Sums of squares for a spin-½ chain with YIY, XX, XZ and ZX terms

Each site n ∈ ℤ has a spin ½, with Pauli matrices Xₙ, Yₙ, Zₙ, and

H = Σₙ [−YₙYₙ₊₂ + 1.5 XₙXₙ₊₁ + XₙZₙ₊₁ + ZₙXₙ₊₁].

Bound the ground-state energy per site, e, by writing H as a constant plus squares.

Bounds are rounded outwards (lower ones down, upper ones up), but values after ≈ are rounded to the nearest. Gaps come from the printed numbers.

Term by term, e ≥ −4.5. Anticommuting terms do better, with a term shared among its translates where that helps: (0.5X₁Z₂ + 0.5X₂Z₃)² = 0.5 and (−Y₁Y₃ + 1.5X₁X₂ + 0.5Z₁X₂ + 0.5Z₂X₃)² = 3.75, so e ≥ −√0.5 − √3.75 ≥ −2.644.

A square A†A has a nonnegative mean, and a Pauli string's lies in [−1, 1]. Write ≃ for equality once summed over translates.
A = 9 + 6X₂X₃ + 4Z₂X₃ + 4Z₃X₄ − 4Y₁Y₃ has A†A = 165 + 108X₂X₃ + 72Z₂X₃ + 72Z₃X₄ − 72Y₁Y₃ ≃ 165 + 108X₁X₂ + 144Z₁X₂ − 72Y₁Y₃.
B = 9 + 4X₁Z₂ + 6X₂X₃ + 4X₂Z₃ − 4Y₁Y₃ has B†B = 165 + 72X₁Z₂ + 108X₂X₃ + 72X₂Z₃ − 72Y₁Y₃ ≃ 165 + 108X₁X₂ + 144X₁Z₂ − 72Y₁Y₃.
The summand of H is then ≃ (1/144) A†A + (1/144) B†B − 55/24, so e ≥ −55/24 ≈ −2.2917.

Matrix-product states of bond dimension χ give e ≤ −2.088 (χ = 2) and −2.098 (χ = 4 to 32). From its unrounded means, the best has ⟨A†A⟩ = 14 and ⟨B†B⟩ = 14. With their weights these contribute 0.097 + 0.097 = 0.194, which up to rounding is its excess over −55/24. The best product state found has −2.0000, which puts the correlation energy at about 0.0980. Gaps to −2.098 below are fractions of that.

A semidefinite program finds the best squares built from all strings, of limited length, in a window of sites, with leftover terms of H bounded by their size:

most factors | most sites spanned | window | strings | e ≥ | gap | time
1 | 1 | 4 | 13 | −3.50001 | 14× | 0.02 s
1 | 1 | 12 | 37 | −3.50001 | 14× | 0.03 s
2 | 2 | 4 | 40 | −2.2913 | 197% | 0.02 s
2 | 2 | 10 | 112 | −2.169 | 72% | 0.1 s
2 | 3 | 6 | 100 | −2.157 | 60% | 0.1 s
3 | 3 | 4 | 112 | −2.2913 | 197% | 0.08 s
3 | 3 | 6 | 208 | −2.138 | 41% | 0.6 s
2 | 3 | 10 | 184 | −2.136 | 39% | 0.7 s
3 | 3 | 8 | 304 | −2.113 | 15% | 4 s
3 | 4 | 6 | 397 | −2.138 | 41% | 3 s

So −2.113 ≤ e ≤ −2.098. The lower bound comes from the row (3, 3, 8), by a separate certificate that is not printed.

uncertified mean | best row's optimum | trial state
YₙYₙ₊₂ | 0.183 | 0.140
XₙXₙ₊₁ | −0.708 | −0.729
XₙZₙ₊₁ | −0.433 | −0.432
ZₙXₙ₊₁ | −0.433 | −0.432